Linear HeHHe⁴⁺ along a magnetic field of 2.4e10 T

Nuclei of charges 2, 1 and 2 are fixed on the z axis at −0.1, 0 and 0.1, at distances r₁, r₂ and r₃ from the electron. In atomic units the nonrelativistic electron has H = ½(p + A)² − 50000 − 2/r₁ − 1/r₂ − 2/r₃, with A = 50000(−y, x, 0), so B = 100000, and the lowest Landau level is at 0. In the 3D continuum, enclose E, the lowest level with L_z = −3.

Bounds, including those on constants and percentages, are rounded outwards (lower ones down, upper ones up), as are the least and greatest depths. Gaps and percentages come from the printed numbers.

A share 0.0028 of p²/2 holds the united charge's level n = 4 at −0.78125/0.0028, and lowers the Landau level by 200000(1 − √0.9972) ≈ 280, so E ≥ −560.

The Landau level n costs 100000n. Let Vₙ(z) be the attraction's element between levels 0 and n. A unit charge at the origin has V₀ = √50000·[(15 − 18ζ² + 12ζ⁴ − 8ζ⁶)g + 30ζ − 16ζ³ + 8ζ⁵]/48, with ζ = √50000·|z| and g = √π exp(ζ²) erfc ζ. That peaks at (5/16)√(50000π) ≤ 123.9, where (Vₙ/V₀)² = 1/16, 9/640 and 5/1024 for n = 1, 2, 3, and falls as 1/|z| − 0.00004/|z|³. On n ≥ 1, a computed matrix norm gives 1/r ≤ 0.43n√B, so the attraction uses at most 5·0.43/√100000 ≤ 0.0068 of those levels' cost. Completing the square on them puts E between the lowest levels of the 1D wells V₀ (of all the nuclei) and
  W = V₀ + Y/0.9932,  Y = Σ Vₙχₙ over all n ≥ 1.
Freezing z gives χₙ = Vₙ/(100000n), and Schur's test allows the smoothed χₙ = (100000n + ½p_z²)⁻¹Vₙ. The table's Y is summed from unrounded Vₙ.
z | axial attraction | V₀ | V₁ | V₂ | frozen Y | smoothed Y
0 | ∞ | 164 | 31.0 | 15 | 0.011 | 0.0095
0.05 | 73.3 | 72.4 | 0.465 | 0.0081 | 2.2e-6 | 2.2e-6
0.1 | ∞ | 268 | 62.0 | 29 | 0.044 | 0.038
0.10225 | 909 | 256 | 54.0 | 23 | 0.033 | 0.030
0.1045 | 464 | 231 | 39.4 | 14 | 0.017 | 0.017
0.109 | 241 | 180 | 18.3 | 4.2 | 0.0034 | 0.0039
0.118 | 129 | 117 | 4.69 | 0.48 | 2.2e-4 | 2.5e-4
0.145 | 59.5 | 58.6 | 0.418 | 0.0089 | 1.7e-6 | 1.8e-6
0.28 | 19.9 | 19.9 | 0.00846 | 1.1e-5 | 7.2e-10 | 7.2e-10

The nodes of u″ = −q²u, q² = 2(depth + ε), count the levels below ε. Take ε = −111.4 with the frozen W's greatest depth in each step, and ε = −70.9 with V₀'s least. Start from u′(0) = 0, by symmetry, and carry q and u′/u unrounded.
z | greatest | q | final u′/u | least | q | final u′/u
0 to 0.01 | 164 | 10.3 | −1.06 | 115 | 9.39 | −0.885
0.01 to 0.03 | 117 | 3.35 | −1.31 | 75.6 | 3.07 | −1.09
0.03 to 0.06 | 77.9 | 8.19i | 0.689 | 71.3 | 0.894 | −1.15
0.06 to 0.079 | 112 | 1.10 | 0.658 | 77.7 | 3.69 | −1.44
0.079 to 0.089 | 165 | 10.4 | −0.415 | 111 | 8.96 | −2.28
0.089 to 0.096 | 239 | 16.0 | −2.22 | 164 | 13.6 | −3.65
0.096 to 0.105 | 268 | 17.7 | −5.16 | 224 | 17.5 | −6.65
0.105 to 0.113 | 225 | 15.1 | −7.29 | 146 | 12.3 | −8.29
0.113 to 0.13 | 147 | 8.44 | −9.72 | 80.2 | 4.31 | −10.0
0.13 to 0.16 | 80.5 | 7.86i | −11.1 | 46.8 | 6.94i | −12.2
Beyond 0.16 the depths 47 and 0 add a node if u′/u < −11.3 and −11.9. With 0 and 1 nodes in z > 0, −111.4 ≤ E ≤ −70.9.

With fine steps, and χ₁ to χ_N smoothed and used in the trial f(z)(|0⟩ + Σχₙ|n⟩):
N | lower | upper | gap/binding | seconds
0 | −89.8276 | −89.8198 | 0.0087% | 0.8
1 | −89.8275 | −89.8220 | 0.0061% | 0.8
3 | −89.8275 | −89.8223 | 0.0058% | 0.8
10 | −89.8275 | −89.8223 | 0.0058% | 0.8
Relative gaps use the electron's binding energy at the best upper bound, 89.8223, or about 2440 eV. The adiabatic approximation, which keeps V₀ alone, has its level between −89.8249 and −89.8198. So the fine steps account for a gap of at most 0.0057%, and that approximation misses at most 0.0086% of the binding. The binding energy is overstated 6.2 times by the shared kinetic energy.

The adiabatic state has ⟨V₀⟩ ≈ 105 and √⟨z²⟩ ≈ 0.100 (uncertified), and rms distance from the axis √(8/100000) ≈ 0.00894.

At spacing R the nuclei repel with 6/R:
R | E from | to | total from | to
0.025 | −145.626 | −145.617 | 94.374 | 94.383
0.05 | −120.765 | −120.757 | −0.765 | −0.757
0.075 | −102.735 | −102.728 | −22.735 | −22.728
0.1 | −89.828 | −89.822 | −29.828 | −29.822
0.15 | −73.180 | −73.174 | −33.180 | −33.174
0.2 | −63.395 | −63.390 | −33.395 | −33.390
0.4 | −50.208 | −50.203 | −35.208 | −35.203
These points don't bracket a minimum. A lone He⁺ with L_z = −3 has its lowest level between −44.572 and −44.567, below every total here.